A Delsarte–Yudin test of the axes through an eigenspace embedding of the affine polar graph VO⁻(8, 2) as a ground state of 1/r² on ℝP¹¹⁸

N = 256 undirected axes in ℝ¹¹⁹ act as classical particles. Two at an angle θ have the distance r = sin θ. The energy E sums 1/r² over all 32640 pairs, and E₀ is its minimum. The candidate is the axes through the vertices of the affine polar graph VO⁻(8, 2), which is distance-regular with intersection array {119, 64; 1, 56}, projected on the eigenspace −9 of its adjacency matrix and normalized.

Bounds are rounded outwards (lower ones down, upper ones up). Unlike other decimals, differences from a bound (also as percentages) use its printed value.

A vertex has 119, 136 others at graph distances 1, 2. The eigenvalue equation for the inner products t_i at distance i reads 119t₁ = −9, 1 + 54t₁ + 64t₂ = −9t₁, so they are −9/119, 1/17. Their squares sum to 256/119 over all vertices, which confirms the dimension 256/(256/119) = 119. For axes these inner products are squared.

With t = cos²θ, a pair has f(t) = 1/(1 − t). The zonal polynomials of ℝP¹¹⁸ are P₁ = (119t − 1)/118, P₂ = (4961t² − 242t + 1)/4720, P₃ = (130175t³ − 15375t² + 369t − 1)/115168, … Decimals are calculated from unrounded values, and then rounded.
t | partners n | f | P₁ | P₂ | P₃
1/289 | 136 | 289/288 | −5/1003 | 1159/24638695 | 8.5201×10⁻⁷
81/14161 | 119 | 14161/14080 | −19/7021 | −4.7015×10⁻⁵ | 5.4875×10⁻⁶
So E/N = ½ Σ n f = 32460191/253440. The candidate's structure factors S_k = 1 + Σ n P_k are S₁ = 0, S₂ = 1.0008, S₃ = 1.0008, so it's a 1-design. Any configuration's S_k are sums of squares, and for h = Σ c_k P_k,
2E/N = 256c₀ − h(1) + Σ n (f − h) + Σ_(k≥1) c_k S_k.
A bound needs h ≤ f and c₁, c₂, … ≥ 0.

Interpolating f at its own 1/289, 1/289, 81/14161, 81/14161 gives Newton coefficients 289/288, 83521/82944, 1.012749361, 1.018575547, and h = 1.008620312 + 1.042917633 P₁ + 1.065761356 P₂ + 0.9011508249 P₃. It proves E₀/N ≥ 127.0941, and misses the candidate by (c₂S₂ + c₃S₃)/2 ≈ 0.984.

With S₁ = 0 the 255 partners have the mean t = 137/30345, so Jensen's inequality suggests a tangent nearby. At t = 2/443, f = 443/441 and f′ = 196249/194481, so the tangent is h = 1.008459188 + 1.000611107 P₁. The slack f − h = (196249/194481)(t − 2/443)²/(1 − t) is nonnegative on [0, 1). Hence E₀/N ≥ (256c₀ − h(1))/2 ≈ (256 × 1.008459188 − 886/441)/2, and
128.078240 ≤ E₀/N ≤ 128.078406.

These bounds differ by 0.000166, which is 0.032% of the 0.521 saved over random positions. Of the slack, 46.6% comes from t = 1/289 and 53.4% from t = 81/14161.